15 strictly correlated electrons in a three-dimensional harmonic dot

In continuous three-dimensional space, 15 electrons have the angle-averaged density ρ of oscillator orbitals of unit length, with four internal states. By radial nodes and angular momentum, the occupations are 4 in (0, 0) and 11 in (0, 1). Pairs at distance d repel with w = 1/√(d² + 0.25). V is the least mean repulsion of any plan, a joint distribution of the 15 positions with density ρ.

Bounds on V are rounded outwards (lower ones down, upper ones up), and percentages come from the printed numbers.

A first bound uses only ∫r²ρ = 4·1.5 + 11·2.5 = 33.5. As Σ_{i<j} d² = 15Σ|r_i|² − |Σr_i|², the mean d² of the 105 pairs is at most (1/7)·33.5 ≈ 4.79, and since w is falling and convex in d², V is at least 105 times w at that d²: V ≥ 46.7.

Upper bounds. The mean number N(r) within r is 1, 2, … at r = 0.665, 0.835, 0.960, 1.06, 1.16, 1.25, 1.34, 1.42, 1.51, 1.61, 1.71, 1.83, 1.98, 2.21. Cut ρ into 1500 thin shells of equal weight, deal them into 100 equally likely configurations, optimize each one's angles and rotate it at random. Placing electrons at N(r) = t, 1 + t, 2 + t, … for 0 < t < 1 gives V ≤ 54.194, the zigzag t, 2 − t, 2 + t, 4 − t, 4 + t, … gives 54.156, and annealing the deal gives 54.145 (7 s).

Lower bounds. Suppose w ≥ g = u(r) + u(r′) + Σ_{l≤L} K_l(r, r′) P_l(cos θ) at all radii and mutual angles θ, where each kernel K_l is positive semidefinite. Summed over all pairs and self-pairs, its term is a sum of squared multipole moments, which average at least those of ρ (zero for l > 0). So V ≥ 14∫ρu + ½∬ρρK₀ − ½Σ∫ρK_l(r, r). A semidefinite program finds g in 20 radial splines, and interval arithmetic checks it everywhere, lowering it slightly where needed. Gaps to the best plan are relative to its repulsion:
L | unknowns | V ≥ | gap | time | g at r = r′ = 1.4
0 | 210 | 39.136 | 28% | 5 s | 0.352
1 | 420 | 50.802 | 6.2% | 9 s | 0.489 + 0.203 cos θ
2 | 630 | 53.092 | 1.9% | 14 s | 0.529 + 0.265 cos θ + 0.087 P₂
3 | 840 | 53.977 | 0.31% | 17 s | 0.554 + 0.310 cos θ + 0.141 P₂ + 0.049 P₃
4 | 1050 | 54.110 | 0.065% | 20 s | 0.564 + 0.329 cos θ + 0.167 P₂ + 0.069 P₃ + 0.018 P₄
6 | 1470 | 54.112 | 0.061% | 28 s | 0.565 + 0.330 cos θ + 0.169 P₂ + 0.071 P₃ + 0.019 P₄ + 0.001 P₅
Terms of g under 0.0005 in size are left out.

So 54.112 ≤ V ≤ 54.145. What follows is uncertified.

The bound's derivative approximates the Kantorovich potential v = δV/δρ; a trap −v would balance the repulsion. The last three columns are averages over the best plan, for an electron at r and for the count within r:
r | N(r) | ρ | v − v(2.6) | outward force | distance to nearest neighbour | count's variance
0.4 | 0.21 | 0.79 | 4.79 | 1.2 | 1.1 | 0.2
0.56 | 0.59 | 0.83 | 4.58 | 1.5 | 1.1 | 0.2
0.85 | 2.11 | 0.81 | 4.02 | 2.2 | 1.2 | 0.4
1 | 3.37 | 0.75 | 3.67 | 2.5 | 1.1 | 1.3
1.2 | 5.45 | 0.62 | 3.16 | 2.7 | 1.2 | 1.0
1.3 | 6.60 | 0.54 | 2.90 | 2.7 | 1.2 | 1.1
1.4 | 7.75 | 0.46 | 2.63 | 2.7 | 1.2 | 1.9
1.6 | 9.93 | 0.32 | 2.10 | 2.6 | 1.3 | 2.1
1.7 | 10.90 | 0.25 | 1.85 | 2.5 | 1.4 | 1.9
2 | 13.10 | 0.11 | 1.14 | 2.2 | 1.5 | 0.3
2.4 | 14.50 | 0.026 | 0.343 | 1.8 | 1.7 | 0.2
2.6 | 14.78 | 0.011 | 0 | 1.6 | 1.9 | 0.2

How closely the rounded series for g follow w at r = r′ = 1.4:
θ | w | L = 1 | L = 2 | L = 4 | L = 6
15° | 1.615 | 0.685 | 0.863 | 1.100 | 1.106
30° | 1.136 | 0.665 | 0.813 | 0.976 | 0.980
45° | 0.846 | 0.633 | 0.738 | 0.819 | 0.820
60° | 0.673 | 0.591 | 0.651 | 0.672 | 0.672
75° | 0.563 | 0.542 | 0.563 | 0.561 | 0.561
90° | 0.490 | 0.489 | 0.486 | 0.487 | 0.488
105° | 0.439 | 0.436 | 0.426 | 0.439 | 0.439
120° | 0.404 | 0.388 | 0.386 | 0.404 | 0.404
150° | 0.364 | 0.313 | 0.354 | 0.361 | 0.362
180° | 0.352 | 0.286 | 0.351 | 0.351 | 0.351

Each program's dual is a relaxed pair distribution. In any plan 15 + 2⟨Σ_{i<j} P_l(cos θ)⟩ is a mean square, but these distributions need to keep it nonnegative only for l ≤ L:
l | L = 1 | L = 2 | L = 4 | L = 6 | plan
1 | 0.3 | 0.02 | 0.03 | 0.03 | 0.05
2 | −86 | 1.4 | 0.6 | 0.6 | 1.0
3 | 36 | −79 | 2.9 | 3 | 2.5
4 | 85 | 92 | 1.7 | 1.3 | 1.0
5 | −10 | 5 | −6 | 0.7 | 1.8
6 | −36 | 60 | 70 | 69 | 58